An electron outside a charged metal sphere

The sphere has radius a = 3 and charge 2, and the electron has ℓ = 4. At height z, with the centrifugal term included, v = 0.25/z − 0.25/(z + 6) − 11.5/(z + 3)² + 2/(z + 3). In atomic units H = −½ d²/dz² + V on the continuum z > 0, with a hard wall at 0 and V = −v. Enclose E, the lowest level.

Bounds are rounded outwards (lower ones down, upper ones up). Gaps and percentages come from the printed numbers.

Near 0, v ≈ 0.25/z − 47/72, and far out v ≈ 2/(z + 3) − 10/(z + 3)² + 13.5/(z + 3)⁴.

The positive function ψ = z (z + 0.027)^(−0.01377) exp(−0.12z) has
  Hψ/ψ = V − 0.0072 + 0.63/z − 0.5116524/(z + 0.027) − 0.00697980645/(z + 0.027)².
Interval arithmetic shows that this exceeds −0.0927 everywhere, so by Barta's theorem E does too.
Some values, each from the unrounded v:
z | z·v | V | Hψ/ψ
0.3 | 0.103 | −0.344 | 0.119
1 | −0.00446 | 0.00446 | 0.122
3 | 0.208 | −0.0694 | −0.0364
5 | 0.488 | −0.0976 | −0.0808
8 | 0.801 | −0.100 | −0.0925
10 | 0.952 | −0.0952 | −0.0905
20 | 1.36 | −0.0681 | −0.0694
30 | 1.54 | −0.0514 | −0.0547
50 | 1.71 | −0.0342 | −0.0390

Temple's E ≥ ⟨H⟩ − variance/(ρ − ⟨H⟩) needs a floor ρ under all but one level. Counting nodes in a staircase below V gives ρ = −0.0578. The trial φ = z (1 − 0.14z)exp(−0.11z) has Hφ = z (−0.00185 + 0.000847z)exp(−0.11z) + (V + 0.25/z)φ, so ⟨H⟩ ≈ 0.00399 − 0.05880 = −0.05481, the first term being kinetic, and that isn't below ρ.

Lehmann's and Ritz's bounds from z (1 + (α − 0.25)z)exp(−αz), with a geometric sequence of α chosen afresh in each row. The moments (uncertified) are Ritz's, and the variance is that of the mixture with the highest Temple bound. Gaps are relative to the binding at the best upper bound.
functions | first α | ratio | ⟨z⟩ | ⟨v⟩ | variance | lower | upper | gap/binding | seconds, given the α
1 | 0.11 | – | 26.8 | 0.0588 | – | no bound | −0.05481 | – | 0.01
2 | 0.28 | 1.2 | 10.7 | 0.0901 | 4.0e-6 | −0.08139 | −0.08121 | 0.0022 | 0.02
3 | 0.2 | 1.3 | 10.4 | 0.0907 | 4.9e-6 | −0.08138 | −0.08126 | 0.0015 | 0.02
5 | 0.3 | 1.3 | 10.4 | 0.0907 | 2.2e-7 | −0.0812768 | −0.0812711 | 7.0e-5 | 0.03
8 | 0.3 | 1.2 | 10.4 | 0.0908 | 1.3e-8 | −0.08127426 | −0.08127402 | 3.0e-6 | 0.04
12 | 0.2 | 1.2 | 10.4 | 0.0908 | 3.0e-11 | −0.0812740565 | −0.0812740553 | 1.5e-8 | 0.05

So −0.0812740565 ≤ E ≤ −0.0812740553. Half of the variance comes from z < 9.5 with two functions, and from z < 3.7 with 12. Relative to the binding energy, the earlier lower bound falls short of the best upper one by 14% (Barta). The state is bound by about 2210 meV, 0.55 nm above the wall on average.

Varying a:
a | lower | upper
1.05 | −0.080049 | −0.080048
2.1 | −0.080417 | −0.080415
3 | −0.081275 | −0.081274
4.2 | −0.083309 | −0.083308
8.4 | −0.087028 | −0.087027